How much frustration a ferromagnet on a five-coordinated tetragonal net survives, J = (−1, −0.25, J₃)

Spins 1/2 sit on an infinite five-coordinated tetragonal net. Its 3D cell has four sites (A1 to A4), and A2(1,1,1) is A2 shifted by (1,1,1) cells. Each cell's ten bonds form three symmetry classes:
class 1, J₁ = −1: A1–A2, A1–A3, A2–A4, A3–A4 (making squares)
class 2, J₂ = −0.25: A1–A2(1,1,1), A1–A3(0,0,1), A2–A4(−1,0,0), A3–A4(0,1,0) (making squares)
class 3, J₃ > 0: A1–A4, A2–A3 (making dimers)
H = Σ J Sᵢ·Sⱼ counts each bond once, with ħ = 1. Bound J₃*, the largest J₃ at which the fully polarized state is a ground state.

Bounds are rounded outwards (lower ones down, upper ones up), and a tiny safety margin can shift even round values. Gaps and percentages come from the printed bounds.

Let p₁, p₂, p₃ average the singlet projector Π = 1/4 − S·S by class. A cell's energy exceeds the polarized state's by 4p₁ + p₂ − 2J₃p₃. Three spins obey aΠ₁₂ + bΠ₂₃ ≥ Π₁₃/(1/a + 1/b) for a, b > 0, like conductances in series. The path A1–A3–A4 spans a class-3 bond. Sharing each ferromagnetic coupling among that path's symmetry copies gives 1 to each of its two class-1 bonds. So J₃* ≥ 1/(2 × 1) = 1/2.

To test magnons of long wavelength, tilt the spins by small angles proportional to u = 0, 0, 1, 1 on A1, A2, A3, A4, growing by 1, 0 and −1 per cell along the axes. A bond's Π is then proportional to (Δu)², and by class Σ(Δu)² is 2 × 1² = 2, 0 and 2 × 1² = 2. So J₃* ≤ 2/2 = 1.

Each of these optimized states lies below the polarized one for J₃ over its entry, by interval arithmetic.
state | J₃* ≤
two magnons over 3000 nearby relative positions, with Bloch phases (0°, 180°, 0°) per cell | 0.720
three magnons over 9000 nearby relative positions, with Bloch phases (0°, 0°, 0°) per cell | 0.750
four magnons over 12000 nearby relative positions, with Bloch phases (0°, 0°, 0°) per cell | 0.709
one 8-site cluster, repeated by (1,1,0) (1,0,1) (0,1,1), with p₃ = 1.00 | 0.624
one 8-site cluster joined by two 4-site gates, repeated by (1,1,0) (1,0,1) (0,1,1), with p₃ = 1.00 | 0.624

Spread the coefficients of 4p₁ + p₂ − 2J₃p₃ over a cluster to make an operator W, perhaps with added terms whose weights cancel over equivalent places. If W ≥ 0, then summing its symmetry copies shows that no state lies below the polarized one, so J₃* ≥ J₃. Here are six of 50 clusters tried with tuned weights, each the best trade-off of bound and simplicity in its size range, except V, picked as a weaker contrast:
I, A1 with its five neighbours and one further site: A1, A4, A3(0,0,1), A2(1,1,1), A4(0,1,1), A2, A3
II, a class-1 bond with its six neighbours: A1, A2, A3, A4, A3(0,0,1), A4(−1,0,0), A1(−1,−1,−1), A2(1,1,1)
III, a class-2 bond with its eight neighbours: A1, A2(1,1,1), A4, A3(1,1,1), A3, A4(1,1,1), A2, A1(1,1,1), A3(0,0,1), A4(0,1,1)
IV, a class-2 bond with its eight neighbours and two further sites: A1, A2(1,1,1), A4, A3(1,1,1), A3, A4(1,1,1), A2, A1(1,1,1), A3(0,0,1), A4(0,1,1), A4(0,1,0), A3(1,0,1)
V, a class-2 square with eight of its twelve neighbours: A1, A3(0,0,1), A4(0,1,1), A2(1,1,1), A2, A3, A1(0,0,1), A4(0,0,1), A2(0,1,1), A3(0,1,1), A1(1,1,1), A4(1,1,1)
VI, a class-2 bond with its eight neighbours and four further sites: A1, A2(1,1,1), A4, A3(1,1,1), A3, A4(1,1,1), A2, A1(1,1,1), A3(0,0,1), A4(0,1,1), A4(0,1,0), A3(1,0,1), A2(1,0,0), A1(1,1,0)
The table has the best J₃ at which a search by Newton's method certified each, to 0.001, with the number of free weights in brackets.
cluster | sites | equal weights | tuned weights | added pair terms | added four-site terms | gap relative to 0.624 | seconds
I | 7 | 0.541 | 0.578 (3) | 0.586 (4) | none free | 6.1% | 0.2
II | 8 | 0.579 | 0.579 (3) | 0.580 (6) | 0.580 (26) | 7.1% | 0.5
III | 10 | 0.556 | 0.587 (6) | 0.587 (10) | 0.587 (58) | 5.9% | 3
IV | 12 | 0.570 | 0.588 (7) | 0.589 (16) | not run | 5.6% | 7
V | 12 | 0.499 | none free | none free | not run | 20% | 0.2
VI | 14 | 0.571 | 0.588 (8) | 0.589 (24) | not run | 5.6% | 25

At J₃ = 0.58, number the sites of III from 1 to 10 and share out these weights evenly:
Π, class 1, total 4: 1 over 1–5, 2–6; 1 over 1–7, 2–8; 1 over 3–5, 4–6; 1 over 3–7, 4–8
Π, class 2, total 1: 0.5 over 1–2; 0.5 over 1–9, 2–10; 0 over 9–10
Π, class 3, total −1.16: −0.96 over 1–3, 2–4; −0.2 over 5–7, 6–8
Interval Cholesky factorization proves W ≥ 0.0064 outside the polarized multiplet, where it vanishes, so J₃* ≥ 0.58. The table's 0.587 comes from a separate certificate at that J₃, with the weights tuned to seven decimals.

The best lower bound is the table's entry for IV with added pair terms, whose certificate isn't printed. So 0.589 ≤ J₃* ≤ 0.624. Cluster IV closes 72% of the distance from 0.5 to 0.624. The softest single magnon found would put the threshold at 1.000, which the state of one 8-site cluster proves too high by at least 0.376.